Uncertainty principles compared for a linear potential in four dimensions

(a) A particle in four dimensions has H = −∇² + V with V = r (ħ²/2m = 1). E₀ is its lowest energy. Find which inequalities for the kinetic energy T bound E₀, and how well.
(b) E₀ is its lowest energy with angular momentum ℓ = 3. The rest is as in (a).

Bounds are rounded outwards (lower ones down, upper ones up). Gaps and percentages come from the rounded numbers as printed.

(a) The ground state has no node, so work among radial states. Here ∇²ψ = ψ″ + 3ψ′/r, with weight r³.

The radial field r^q has divergence (q + 3)r^(q − 1), so Cauchy–Schwarz gives 4T⟨r^(2q)⟩ ≥ (q + 3)²⟨r^(q − 1)⟩². The power means ⟨r^k⟩^(1/k) grow with k.

Hardy, q = −1. T ≥ ⟨1/r²⟩, so H ≥ U = r + 1/r², and
  r²(U − 15/8) = r³ − 15r²/8 + 1 = (r − 5/4)²(r + 5/8) + 3/128 ≥ 0
gives E₀ ≥ 15/8 = 1.875.

Coulomb, q = 0. With s = 1/⟨1/r⟩, T ≥ 9/(4s²), while ⟨r⟩ ≥ s. So ⟨H⟩ ≥ F = s + 9/(4s²), and
  s²(F − 37/15) = s³ − 37s²/15 + 9/4 = (s − 5/3)²(s + 34/45) + (1/9)(s − 7/6)² ≥ 0
gives E₀ ≥ 37/15 > 2.4666.

Intermediate, q = 1/2. With s = ⟨r⟩, ⟨1/√r⟩² ≥ 1/s and T ≥ 49/(16s²), while ⟨r⟩ = s. So ⟨H⟩ ≥ F = s + 49/(16s²), and
  s²(F − 41/15) = s³ − 41s²/15 + 49/16 = s(s − 7/4)² + (49/64)(s − 2)² + s²/960 ≥ 0
gives E₀ ≥ 41/15 > 2.7333.

Heisenberg, q = 1. With s = √⟨r²⟩, T ≥ 4/s². But ⟨r⟩ ≤ s points the wrong way for r, so the minimum of s + 4/s², about 3.000, is not shown to be a bound. Numerically it lies above E₀.

Upper bound. The mean energy of any trial state is at least E₀. The state ψ = e^(−a²r²/2) has ⟨rⁿ⁺²⟩/⟨rⁿ⟩ = (n + 4)/(2a²) and ⟨r⟩ = 3√π/(4a), and kinetic energy 2a². So ⟨H⟩ = 2a² + 3√π/(4a), which has a minimum near a = 0.693, and a = 7/10 gives E₀ ≤ 49/50 + 15√π/14 < 2.8791.

So 2.7333 ≤ E₀ ≤ 2.8791, a gap of 5.1% of the zero-point energy. Numerically (uncertified) E₀ ≈ 2.87210. On the same scale the lower bounds 1.8750, 2.4666 and 2.7333 miss it by 35%, 14% and 4.8%, and the upper by 0.24%.

(b) Writing ψ = r³Yf(r), with Y a spherical harmonic, makes f a radial function in 10 dimensions, with ∇²f = f″ + 9f′/r and weight r⁹.

The radial field r^q has divergence (q + 9)r^(q − 1), so Cauchy–Schwarz gives 4T⟨r^(2q)⟩ ≥ (q + 9)²⟨r^(q − 1)⟩².

Hardy, q = −1. T ≥ 16⟨1/r²⟩, so H ≥ U = r + 16/r², and
  r²(U − 19/4) = r³ − 19r²/4 + 16 = (r − 19/6)²(r + 19/12) + 53/432 ≥ 0
gives E₀ ≥ 19/4 = 4.75.

Coulomb, q = 0. With s = 1/⟨1/r⟩, T ≥ 81/(4s²), while ⟨r⟩ ≥ s. So ⟨H⟩ ≥ F = s + 81/(4s²), and
  s²(F − 41/8) = s³ − 41s²/8 + 81/4 = (s − 41/12)²(s + 41/24) + 1063/3456 ≥ 0
gives E₀ ≥ 41/8 = 5.125.

Intermediate, q = 1/2. With s = ⟨r⟩, ⟨1/√r⟩² ≥ 1/s and T ≥ 361/(16s²), while ⟨r⟩ = s. So ⟨H⟩ ≥ F = s + 361/(16s²), and
  s²(F − 16/3) = s³ − 16s²/3 + 361/16 = s(s − 7/2)² + (5/3)(s − 147/40)² + 17/320 ≥ 0
gives E₀ ≥ 16/3 > 5.3333.

Heisenberg, q = 1. With s = √⟨r²⟩, T ≥ 25/s². But ⟨r⟩ ≤ s points the wrong way for r, so the minimum of s + 25/s², about 5.526, is not shown to be a bound. Numerically it lies above E₀.

Upper bound. The state f = e^(−a²r²/2) has ⟨rⁿ⁺²⟩/⟨rⁿ⟩ = (n + 10)/(2a²) and ⟨r⟩ = 315√π/(256a), and kinetic energy 5a². So ⟨H⟩ = 5a² + 315√π/(256a), which has a minimum near a = 0.602, and a = 3/5 gives E₀ ≤ 9/5 + 525√π/256 < 5.4350.

A more flexible state does better. Take f = (1 − r/8)φ with φ = r^(9/4) e^(−7r/4), so that f′/φ = 7r/32 − 69/32 + 9/(4r). Averaging over the normalized φ², ⟨rⁿ⁺¹⟩/⟨rⁿ⟩ = (2n + 29)/7, so ⟨1/r²⟩ = 49/675, ⟨1/r⟩ = 7/27, ⟨r⟩ = 29/7, ⟨r²⟩ = 899/49 and ⟨r³⟩ = 29667/343. Then
  norm = ⟨r²/64 − r/4 + 1⟩ = 899/3136 − 29/28 + 1 = 787/3136
  kinetic = ⟨49r²/1024 − 483r/512 + 5769/1024 − 621/(64r) + 81/(16r²)⟩ = 899/1024 − 2001/512 + 5769/1024 − 161/64 + 147/400 = 5829/12800
  potential = ⟨r³/64 − r²/4 + r⟩ = 29667/21952 − 899/196 + 29/7 = 19923/21952
and E₀ ≤ (5829/12800 + 19923/21952)/(787/3136) < 5.4311.

So 5.3333 ≤ E₀ ≤ 5.4311, a gap of 1.8% of the height above the bottom of the well. Numerically (uncertified) E₀ ≈ 5.42902. On the same scale the lower bounds 4.7500, 5.1250 and 5.3333 miss it by 13%, 5.6% and 1.8%, and the upper bounds 5.4350 and 5.4311 by 0.11% and 0.038%.